Anisotropic chiral two-photon Rabi model: lowest level of a sector

A doublet (σz = ±1, σ₊ = σ₋† = |↑⟩⟨↓|) couples to untruncated oscillators a and b. In units of a's quantum,
H = a†a + 1.25b†b + 2.5σz + 0.25(a²σ₊ + a†²σ₋) + 0.4(b†²σ₊ + b²σ₋).
Enclose the lowest energy E among the states that H connects to |0,0,↓⟩ (no quanta in a, none in b).

Bounds are rounded outwards (lower ones down, upper ones up). Gaps, misses and percentage errors come from the printed numbers.

a²σ₊ annihilates |0,0,↓⟩, and b†²σ₊ and a†²σ₋ alternately generate |0,0,↓⟩, |0,2,↑⟩, |2,2,↓⟩, |2,4,↑⟩, |4,4,↓⟩, …. In this chain d(n) = ⟨n|H|n⟩ and β(n) = ⟨n−1|H|n⟩², counting sites from 0.
|2j,2j,↓⟩: d(2j) = 2j + 1.25(2j) − 2.5 = 4.5j − 2.5, β(2j) = 0.0625(2j)(2j−1).
|2j,2j+2,↑⟩: d(2j+1) = 2j + 1.25(2j+2) + 2.5 = 4.5j + 5, β(2j+1) = 0.16(2j+2)(2j+1).
Thus d = −2.5, 5, 2, 9.5, 6.5, 14, 11, 18.5, … and β = 0, 0.32, 0.125, 1.92, 0.75, 4.8, 1.875, 8.96, ….

For any weight q > 0, a link can lower the energy by at most qψ(n)² + (β/q)ψ(n−1)², by a completed square. So H ≥ diag R, with R(n) = d(n) − q(n) − β(n+1)/q(n+1) and q(0) = 0. The weights q(2j) = 2(2j) and q(2j+1) = 2(2j+2) give
R(2j) = 4.5j − 2.5 − 2(2j) − 0.08(2j+1) = 0.34j − 2.58,
R(2j+1) = 4.5j + 5 − 2(2j+2) − 0.03125(2j+1) = 0.4375j + 0.96875.
So R = −2.58, 0.96875, −2.24, 1.40625, −1.9, … and E ≥ R(0) = −2.58.

Now keep sites 0 to 3 exact. Beyond site 3, R(n) ≥ R(4) = −1.9 ≥ x = −2.5427, so there the pivots of H − x, eliminated inwards by p(n) = d(n) − x − β(n+1)/p(n+1), are at least q(n). From q(4) = 8, rounding down:
p(3): 12.0427 − 0.75/8 → 11.9489
p(2): 4.5427 − 1.92/11.9489 → 4.382
p(1): 7.5427 − 0.125/4.382 → 7.5141
p(0): 0.0427 − 0.32/7.5141 → 0.0001
All are positive, so E ≥ −2.5427. The state ψ = (200, −15, 1) has Σψ² = 40226 and Σdψ² = −100000 + 1125 + 2 = −98873, and the links subtract 2(3000√0.32 + 15√0.125) ≥ 3404.7, so ⟨H⟩ ≤ (−98873 − 3404.7)/40226 ≤ −2.5425.

The coupling lowers the level by S = d(0) − E ≈ 0.0426. Each row is a separate certificate, whose pivots keep more digits than the worked ones.
last site kept | lower (pivots) | upper (chain cut there) | gap/S | time
1 | −2.54261 | −2.54242 | 0.0045 | 3 ms
2 | −2.5425898 | −2.5425811 | 2.0e-4 | 3 ms
3 | −2.542586829 | −2.542586782 | 1.1e-6 | 3 ms

The bound −2.58 misses by 88% of S, of which 53% is ⟨R⟩ − R(0) and 47% the dropped squares. Uncertified, ⟨a†a⟩ ≈ 7.43e-5, ⟨b†b⟩ ≈ 0.0113 and ⟨σz⟩ ≈ −0.989.

Second-order perturbation theory about site 0 gives −2.5 − 0.32/7.5 ≈ −2.542667, which is too low by 0.19% of S. Fourth order adds (0.32/7.5²)(0.32/7.5 − 0.125/4.5) ≈ 0.000085, and the sum, −2.542582, is too high by 0.011% of S.

With the couplings scaled by λ, new round weights, and the miss and S taken from each row's upper bound:
λ | bound from the least R | E | its miss/S
0.25 | −2.50500 | [−2.50267, −2.50266] | 88%
0.5 | −2.52000 | [−2.51067, −2.51066] | 88%
1.5 | −2.6800 | [−2.5957, −2.5956] | 88%
2 | −2.820 | [−2.670, −2.669] | 89%
3 | −3.400 | [−2.882, −2.881] | 136%